Weighted cluster bounds for the spinless t–V model on the diamond-decorated square lattice at n = 1/2

Spinless fermions move on an infinite two-dimensional lattice with sites A, B, C, D and E in each cell. Each cell's bonds, with the far end's cell offset in brackets, are A–B, A–C, A–D, A–E, B–A(1,0), C–A(1,0), D–A(0,1), E–A(0,1). Coordination numbers are 8 for A, and 2 for B, C, D and E.

  H = Σ_bonds [−t T_ij + V q_i q_j],

with T_ij = c†_i c_j + h.c. and q_i = n_i − ½. Here t = 1 and V = 1.5. There are n = 1/2 fermions per site, or 5/2 per cell, and e is the ground-state energy per site. How well do clusters of 2 to 14 sites bound e from below?

Bounds are rounded outwards (lower ones down, upper ones up). Unless stated otherwise, gaps and percentages come from the printed numbers.

Single bonds. First write H as a sum of two-site operators h.
  8 per cell (1 = A, 2 = B): h = −T_12 + 1.5 q_1 q_2. With N = 0 to 2 fermions the lowest levels are 0.375, −1.375 and 0.375.
The minima add, so e ≥ 8 × (−1.375)/5 = −2.2000.

Upper bounds come from trial states. Uncorrelated sites, filled at random, have energy 0. A Hartree–Fock state in a tripled cell (densities that differ by up to 0.87 on equivalent sites) gives e ≤ −0.69439. Separate strips holding 11/12 of the bonds, in matrix-product states of bond dimension 50, give e ≤ −0.67659. Large domains of trial states with densities 1/5 and 4/5 give e ≤ −0.82283. A gap is the distance from a lower bound to −0.82283, relative to the energy 0.82283 gained over the uncorrelated sites.

Anderson's clusters. Averaging a ground state over the lattice's symmetries keeps its energy and gives equivalent terms equal means. The equivalent sites are B ~ C ~ D ~ E. So if a cluster operator h has the same total coefficient, for each type of term, as one cell of H, then 5e = ⟨h⟩, which is at least the lowest level λ of h over all sectors of particle number. Particle–hole symmetry makes a chemical potential unnecessary. A cluster's means refer to the lowest state of h, or to a mixture if there are several. The table gives the lower bound on e when each total is shared equally, and when the shares are optimized. Sites are named by position, so B10 is site B of cell (1,0).
row | sites | shape | bonds | largest sector | equal weights | optimized | gap | seconds
(a) | A00 B00 C00 | path | 2 | 3 | −1.47047 | −1.47047 | 79% | <0.1
(b) | A00 B00 A10 | path | 2 | 3 | −1.47047 | −1.47047 | 79% | <0.1
(c) | A00 B00 C00 A10 | 4-ring | 4 | 6 | −1.15441 | −1.15441 | 40% | <0.1
(d) | A00 B00 C00 D00 A10 | 4-ring, one dangling site | 5 | 10 | −1.17436 | −1.10597 | 34% | <0.1
(e) | A00 B00 C00 D00 E00 A01 | 4-ring, two dangling sites | 6 | 20 | −1.10944 | −1.03830 | 26% | <0.1
(f) | A00 B00 C00 D00 A01 A10 | 4-ring, two dangling sites | 6 | 20 | −1.20194 | −1.10201 | 34% | <0.1
(g) | A00 B00 C00 D00 E00 A01 A10 | two 4-rings | 8 | 35 | −1.09054 | −1.00847 | 23% | <0.1
(h) | A00 B00 C00 D00 E00 A01 B01 A10 | two 4-rings, one dangling site | 9 | 70 | −1.08560 | −1.00847 | 23% | 0.1
(i) | A01 B01 C01 A10 D10 E10 A11 B11 | two 4-rings, one dangling site | 9 | 70 | −1.07591 | −0.95153 | 16% | <0.1
(j) | A00 B00 C00 D00 E00 A01 B01 C01 A10 | two 4-rings, two dangling sites | 10 | 126 | −1.05348 | −0.99923 | 21% | 0.2
(k) | A01 B01 C01 A10 D10 E10 A11 B11 A21 | two 4-rings, two dangling sites | 10 | 126 | −1.12292 | −0.94840 | 15% | 0.2
(l) | A00 B00 C00 D00 E00 A01 B01 C01 A10 A11 | three 4-rings | 12 | 252 | −1.05921 | −0.99202 | 21% | 0.2
(m) | A01 B01 C01 A10 D10 E10 A11 B11 C11 A21 | three 4-rings | 12 | 252 | −1.05771 | −0.89622 | 8.9% | 0.2
(n) | A00 B00 C00 D00 E00 A01 B01 C01 A10 D10 E10 A11 | four 4-rings, 16 8-rings | 16 | 924 | −0.98240 | −0.98240 | 19% | 0.2
(o) | A01 B01 C01 A10 D10 E10 A11 B11 C11 D11 E11 A12 | three 4-rings, two dangling sites | 14 | 924 | −1.01720 | −0.83178 | 1.1% | 0.5
(p) | A00 B00 C00 D00 E00 A01 B01 C01 D01 E01 A10 D10 E10 A11 | four 4-rings, 16 8-rings, two dangling sites | 18 | 3432 | −0.95725 | −0.90155 | 9.6% | 3
(q) | A01 B01 C01 D01 A10 D10 E10 A11 B11 C11 D11 E11 A12 A21 | four 4-rings, one dangling site | 17 | 3432 | −1.03064 | −0.82983 | 0.85% | 2
With equal weights (d), (f), (k), (l), (m) and (q) each lose to some smaller cluster. Optimized, (i) with 8 sites beats every equal-weight row. At equal size, optimized (o) beats (n) and (q) beats (p) despite having fewer bonds.

Number the sites as listed, from 1. Row (d) has bonds 12 13 14 25 35. Its optimized weights round to
  h = −3.48(T_12 + T_13)/2 − 1.31 T_14 − 3.21(T_25 + T_35)/2 + 10.94(q_1 q_2 + q_1 q_3)/2 − 0.89 q_1 q_4 + 1.95(q_2 q_5 + q_3 q_5)/2.
With 0, 1, 2, … fermions the lowest levels are about 3.00, −4.18, −5.530, −5.530, −4.18, 3.00. The proved minimum gives e ≥ −5.52993/5 ≥ −1.10599. A separate certificate, not shown, has less rounded coefficients, and its own minimum over all particle numbers gives −1.10597.

Row (e) has bonds 12 13 14 15 46 56. Its optimized weights round to
  h = −4(T_12 + T_13)/2 − 3.12(T_14 + T_15)/2 − 0.88(T_46 + T_56)/2 + 2.01(q_1 q_2 + q_1 q_3)/2 + 10.57(q_1 q_4 + q_1 q_5)/2 − 0.58(q_4 q_6 + q_5 q_6)/2.
The levels are about 3.00, −5.192, −5.191, −4.99, −5.191, −5.192, 3.00. The proved minimum gives e ≥ −5.19201/5 ≥ −1.03841. A separate certificate with less rounded coefficients gives −1.03830.

Row (k) has bonds 12 13 27 37 45 46 57 67 78 89. In its certificate, h is the sum over rows of the coefficient times the average of the operators.
operators | equal share | mean at equal shares (uncertified) | optimized coefficient, rounded
T_ij, total −8:
  T_12, T_13, T_45, T_46 | 2/5 | 0.56 | −0.94
  T_27, T_37, T_57, T_67 | 2/5 | 0.31 | −5.61
  T_78 | 1/10 | 0.29 | −1.31
  T_89 | 1/10 | 0.91 | −0.14
q_i q_j, total 12:
  q_1 q_2, q_1 q_3, q_4 q_5, q_4 q_6 | 2/5 | −0.17 | −0.15
  q_2 q_7, q_3 q_7, q_5 q_7, q_6 q_7 | 2/5 | −0.14 | 9.84
  q_7 q_8 | 1/10 | −0.08 | 2.31
  q_8 q_9 | 1/10 | −0.23 | 0
The levels are about 3.00, −4.58, −4.69, −4.742, −4.742, −4.742, −4.742, −4.69, −4.58, 3.00. The proved minimum gives e ≥ −4.74223/5 ≥ −0.94845. A separate certificate with less rounded coefficients gives −0.94840. Equal weights let ⟨T_89⟩ exceed ⟨T_78⟩ by 0.62, and the optimum brings both to about 0.37.

Reweighting (k) gains 0.17452, or 58% of its gap at equal weights. By the unrounded bounds of separate runs, reweighting only T_ij gives 59% of that gain and only q_i q_j gives 41%.

The gap 0.12557 of (k) splits among the terms of H by the difference of their uncertified means:
term | coefficient per site | mean in the bound | in the best trial state | part of the gap
T_ij | −1.6 | 0.36680 | 0.23925 | 0.2041
q_i q_j | 2.4 | −0.15063 | −0.18335 | −0.0785

Result: −0.82983 ≤ e ≤ −0.82283, a gap of 0.85%. The lower bound comes from row (q), by a separate certificate that is not shown. The best single-domain mean-field energy found, −0.69439, is too high by 0.12844 to 0.13544.